Local energies for Rydberg atoms with blockade on a graph of seven sites and ten bonds

The bonds ⟨ij⟩ are 1–2, 1–3, 2–4, 2–5, 3–4, 3–5, 3–6, 4–7, 5–6, 5–7. Each atom is 0 or 1 (excited, at energy δ), and bonded atoms are never both excited. Each allowed flip has amplitude −g. Enclose the lowest eigenvalue E₀ for
  (a) g = 3; δ = 1
  (b) g = 3 on sites 1, 7 and 1 elsewhere; δ = 4 on sites 3, 5, 6 and 1 elsewhere

Bounds are rounded outwards (lower ones down, upper ones up). Percentages come from the rounded numbers as printed.

(a) No off-diagonal element is positive, so by Perron–Frobenius some ground state is nonnegative and has every symmetry. Up to the site permutation (1 7)(2 4)(3 5), the amplitudes (with their weights) are ψ₁ on 0000000 (1), ψ₂ on 1000000 (2), ψ₃ on 0100000 (2), ψ₄ on 0010000 (2), ψ₅ on 0000010 (1), ψ₆ on 1001000 (2), ψ₇ on 1000100 (2), ψ₈ on 1000010 (2), ψ₉ on 1000001 (1), ψ₁₀ on 0110000 (2), ψ₁₁ on 0100010 (2), ψ₁₂ on 1001100 (2), ψ₁₃ on 1001010 (2), ψ₁₄ on 1000011 (1). The weight w counts the configurations that share an amplitude. H is symmetric for the squared norm Σ wψ², and ⟨H⟩ = Σ wψ(Hψ)/Σ wψ². On the amplitudes, H acts as
  (Hψ)₁ = −6ψ₂ − 6ψ₃ − 6ψ₄ − 3ψ₅
  (Hψ)₂ = −3ψ₁ + ψ₂ − 3ψ₆ − 3ψ₇ − 3ψ₈ − 3ψ₉
  (Hψ)₃ = −3ψ₁ + ψ₃ − 3ψ₆ − 3ψ₁₀ − 3ψ₁₁
  (Hψ)₄ = −3ψ₁ + ψ₄ − 3ψ₇ − 3ψ₁₀
  (Hψ)₅ = −3ψ₁ + ψ₅ − 6ψ₈ − 6ψ₁₁
  (Hψ)₆ = −3ψ₂ − 3ψ₃ + 2ψ₆ − 3ψ₁₂ − 3ψ₁₃
  (Hψ)₇ = −3ψ₂ − 3ψ₄ + 2ψ₇ − 3ψ₁₂
  (Hψ)₈ = −3ψ₂ − 3ψ₅ + 2ψ₈ − 3ψ₁₃ − 3ψ₁₄
  (Hψ)₉ = −6ψ₂ + 2ψ₉ − 3ψ₁₄
  (Hψ)₁₀ = −3ψ₃ − 3ψ₄ + 2ψ₁₀ − 3ψ₁₂
  (Hψ)₁₁ = −3ψ₃ − 3ψ₅ + 2ψ₁₁ − 3ψ₁₃
  (Hψ)₁₂ = −3ψ₆ − 3ψ₇ − 3ψ₁₀ + 3ψ₁₂
  (Hψ)₁₃ = −3ψ₆ − 3ψ₈ − 3ψ₁₁ + 3ψ₁₃
  (Hψ)₁₄ = −6ψ₈ − 3ψ₉ + 3ψ₁₄
The row sums are −21, −14, −11, −8, −14, −10, −7, −10, −7, −7, −7, −6, −6, −6, so E₀ ≥ −21 (Gershgorin).

For any positive ψ, the lowest level is a weighted average of the entry-by-entry ratios Hψ/ψ, as the overlap of ψ with that nonnegative ground state shows. So the least ratio is a lower bound (Barta), while ⟨H⟩ is an upper bound. ψ = (6, 4, 3, 3, 4, 3, 2, 3, 3, 2, 2, 2, 2, 2) gives Hψ = (−72, −47, −36, −27, −44, −27, −23, −30, −24, −20, −23, −15, −18, −21), with ratios −12, −11.75, −12, −9, −11, −9, −11.5, −10, −8, −10, −11.5, −7.5, −9, −10.5. The least gives E₀ ≥ −12, and ⟨H⟩ = (−432 − 376 − 216 − 162 − 176 − 162 − 92 − 180 − 72 − 80 − 92 − 60 − 72 − 42)/(36 + 32 + 18 + 18 + 16 + 18 + 8 + 18 + 9 + 8 + 8 + 8 + 8 + 4) = −2214/209 ≤ −10.5933.

ψ = (16, 10, 8, 7, 10, 6, 5, 7, 6, 5, 5, 4, 4, 5) gives Hψ = (−180, −110, −88, −71, −110, −66, −53, −73, −63, −47, −56, −36, −42, −45), with ratios of about −11.25, −11, −11, −10.14, −11, −11, −10.6, −10.43, −10.5, −9.4, −11.2, −9, −10.5, −9. The least gives E₀ ≥ −45/4 = −11.25, and ⟨H⟩ = (−2880 − 2200 − 1408 − 994 − 1100 − 792 − 530 − 1022 − 378 − 470 − 560 − 288 − 336 − 225)/(256 + 200 + 128 + 98 + 100 + 72 + 50 + 98 + 36 + 50 + 50 + 32 + 32 + 25) ≤ −10.7440.

Hence −11.25 ≤ E₀ ≤ −10.7440, a gap of 4.7% of the trial energy's depth below the best unsymmetrized configuration (at 0). Numerically (uncertified) E₀ ≈ −10.7805, so the lower bound has 93% of the slack.

(b) Now
  (Hψ)₁ = −6ψ₂ − 2ψ₃ − 2ψ₄ − ψ₅
  (Hψ)₂ = −3ψ₁ + ψ₂ − ψ₆ − ψ₇ − ψ₈ − 3ψ₉
  (Hψ)₃ = −ψ₁ + ψ₃ − 3ψ₆ − ψ₁₀ − ψ₁₁
  (Hψ)₄ = −ψ₁ + 4ψ₄ − 3ψ₇ − ψ₁₀
  (Hψ)₅ = −ψ₁ + 4ψ₅ − 6ψ₈ − 2ψ₁₁
  (Hψ)₆ = −ψ₂ − 3ψ₃ + 2ψ₆ − ψ₁₂ − ψ₁₃
  (Hψ)₇ = −ψ₂ − 3ψ₄ + 5ψ₇ − ψ₁₂
  (Hψ)₈ = −ψ₂ − 3ψ₅ + 5ψ₈ − ψ₁₃ − 3ψ₁₄
  (Hψ)₉ = −6ψ₂ + 2ψ₉ − ψ₁₄
  (Hψ)₁₀ = −ψ₃ − ψ₄ + 5ψ₁₀ − 3ψ₁₂
  (Hψ)₁₁ = −ψ₃ − ψ₅ + 5ψ₁₁ − 3ψ₁₃
  (Hψ)₁₂ = −ψ₆ − ψ₇ − 3ψ₁₀ + 6ψ₁₂
  (Hψ)₁₃ = −ψ₆ − ψ₈ − 3ψ₁₁ + 6ψ₁₃
  (Hψ)₁₄ = −6ψ₈ − ψ₉ + 6ψ₁₄
The row sums are −11, −8, −5, −1, −5, −4, 0, −3, −5, 0, 0, 1, 1, −1, so E₀ ≥ −11.

ψ = (6, 5, 2, 1, 2, 2, 1, 2, 4, 1, 1, 1, 1, 2) gives Hψ = (−38, −30, −12, −6, −12, −9, −4, −8, −24, −1, −2, 0, −1, −4), with ratios of about −6.33, −6, −6, −6, −6, −4.5, −4, −4, −6, −1, −2, 0, −1, −2. The least gives E₀ ≥ −19/3 ≥ −6.3334, and ⟨H⟩ = (−228 − 300 − 48 − 12 − 24 − 36 − 8 − 32 − 96 − 2 − 4 − 2 − 8)/(36 + 50 + 8 + 2 + 4 + 8 + 2 + 8 + 16 + 2 + 2 + 2 + 2 + 4) = −400/73 ≤ −5.4794.

ψ = (18, 14, 5, 3, 5, 4, 3, 4, 11, 1, 2, 1, 2, 3) gives Hψ = (−105, −84, −28, −16, −26, −24, −9, −20, −65, −6, −6, −4, −2, −17), with ratios of about −5.83, −6, −5.6, −5.33, −5.2, −6, −3, −5, −5.91, −6, −3, −4, −1, −5.67. The least gives E₀ ≥ −6, and ⟨H⟩ = (−1890 − 2352 − 280 − 96 − 130 − 192 − 54 − 160 − 715 − 12 − 24 − 8 − 8 − 51)/(324 + 392 + 50 + 18 + 25 + 32 + 18 + 32 + 121 + 2 + 8 + 2 + 8 + 9) = −5972/1041 ≤ −5.7367.

Hence −6 ≤ E₀ ≤ −5.7367, a gap of 4.6% of the trial energy's depth below the best unsymmetrized configuration (at 0). Numerically E₀ ≈ −5.7944, so the lower bound has 78% of the slack.